Stark shift of dimethyl disulfide at 30 kV/cm

Treat dimethyl disulfide (SMILES CSSC), with the dihedral C–S–S–C near 90°, as a rigid rotor with principal axes a, b and c, ignoring nuclear spin and any torsion or inversion (whose tunnelling can average away a component of a real dipole). Its calculated dipole (B3LYP/def2-SVPD) is 2.06 D along the b axis. With no angular momentum about the field, a state is a function of the field's direction n = (x, y, z) in the frame (a, b, c). In GHz, with its rounded rotational constants, a coupling of 0.5034 per D·kV/cm and L = −i n×∇ on the unit sphere,

H = 8.13 L_x² + 2.66 L_y² + 2.48 L_z² − 31.1y.

Bound its lowest eigenvalue E, and how well 30 kV/cm orients the dipole. All claims are about this model, not about experiment.

Bounds, including derived ones and any figure marked "at least", are rounded outwards (lower ones down, upper ones up). Gaps and percentages come from the printed bounds.

The field term alone gives E ≥ −31.1. To use the kinetic energy, take Barta's bound E ≥ min Hψ/ψ with ψ = exp(k·n). The linear part of this local energy is (10.61k_y − 31.1)y, when k_x = k_z = 0, and the rest is −8.13(n×k)_x² − 2.66(n×k)_y² − 2.48(n×k)_z². Cancelling the linear part, with k ≈ (0, 2.93, 0), proves E ≥ −69.9, worse than before. The better choice k = (0, 1.2, 0) has

Hψ/ψ ≈ −18.368y − 3.571x² − 11.707z².

Add 11.71(x² + y² + z² − 1), which is zero, and complete the squares:

8.139x² + 11.71(y − 0.7843)² + 0.0028z² − 18.913.

Done in exact fractions, this gives E ≥ −18.92.

From above, k = (0, 1.7, 0) has |⟨n⟩| = coth 2|k| − 1/(2|k|) = 0.708112, with |k| = 1.70000, and energy (0.708112/1.70000)(5.305·1.7² − 31.1·1.7). Hence E ≤ −15.63.

For a convergent ladder, keep the spherical harmonics up to J, and within the rest replace the field term by its minimum, −31.1. That lowers H and leaves only shell J + 1 coupled; higher shells lie above 2.48(J + 2)(J + 3) − 31.1. At J = 0 the coupled levels solve E = −31.1²/[3(−20.49 − E)], the rest of shell 1 lies at −25.96 and −20.31, and the bound is the least of all these.

J | lower | Ritz (upper) | gap/|E| | time
0 | −31 | 0 | 195% | 5 ms
1 | −21.9 | −13.4 | 53% | 5 ms
2 | −16.29 | −15.68 | 3.8% | 6 ms
3 | −15.940 | −15.917 | 0.14% | 6 ms
4 | −15.93093 | −15.93040 | 0.0033% | 7 ms
5 | −15.930773 | −15.930764 | 5.6×10⁻⁵% | 10 ms
6 | −15.930771 | −15.930770 | 6.3×10⁻⁶% | 10 ms

So the exponentials miss E by 19% from below and 1.9% from above, and the ladder passes them at J = 2 and J = 2. Second-order perturbation theory, −(31.1²/10.61)/3 = −30.4, is too low by at least 14. Harmonic libration about the field, with quanta 12.42 and 22.49, gives half their sum less 31.1, or −13.65, too high by at least 2.2.

E is concave in the field, and its slope against the relative field is −31.1⟨cos⟩, for the angle between dipole and field. At 29.7 and 30.3 kV/cm it is at least −15.70873 and −16.15329, against at most −15.93077 midway. So (−15.70873 + 15.93077)/0.01 ≤ 31.1⟨cos⟩ ≤ (−15.93077 + 16.15329)/0.01, and for dimethyl disulfide ⟨cos⟩ lies in [0.7139, 0.7155]. The next eigenvalue of this H, 5.14 above E without a field, lies in [−4.527918, −4.527916] by the last row's matrices, which is 11.4028 to 11.4029 above it.

Gaps and ratios use the printed bounds unless stated. Intermediate decimals and uncertified values are each rounded from full precision. The comparisons with E use the table's best bounds, which are tighter than the worked exponentials'.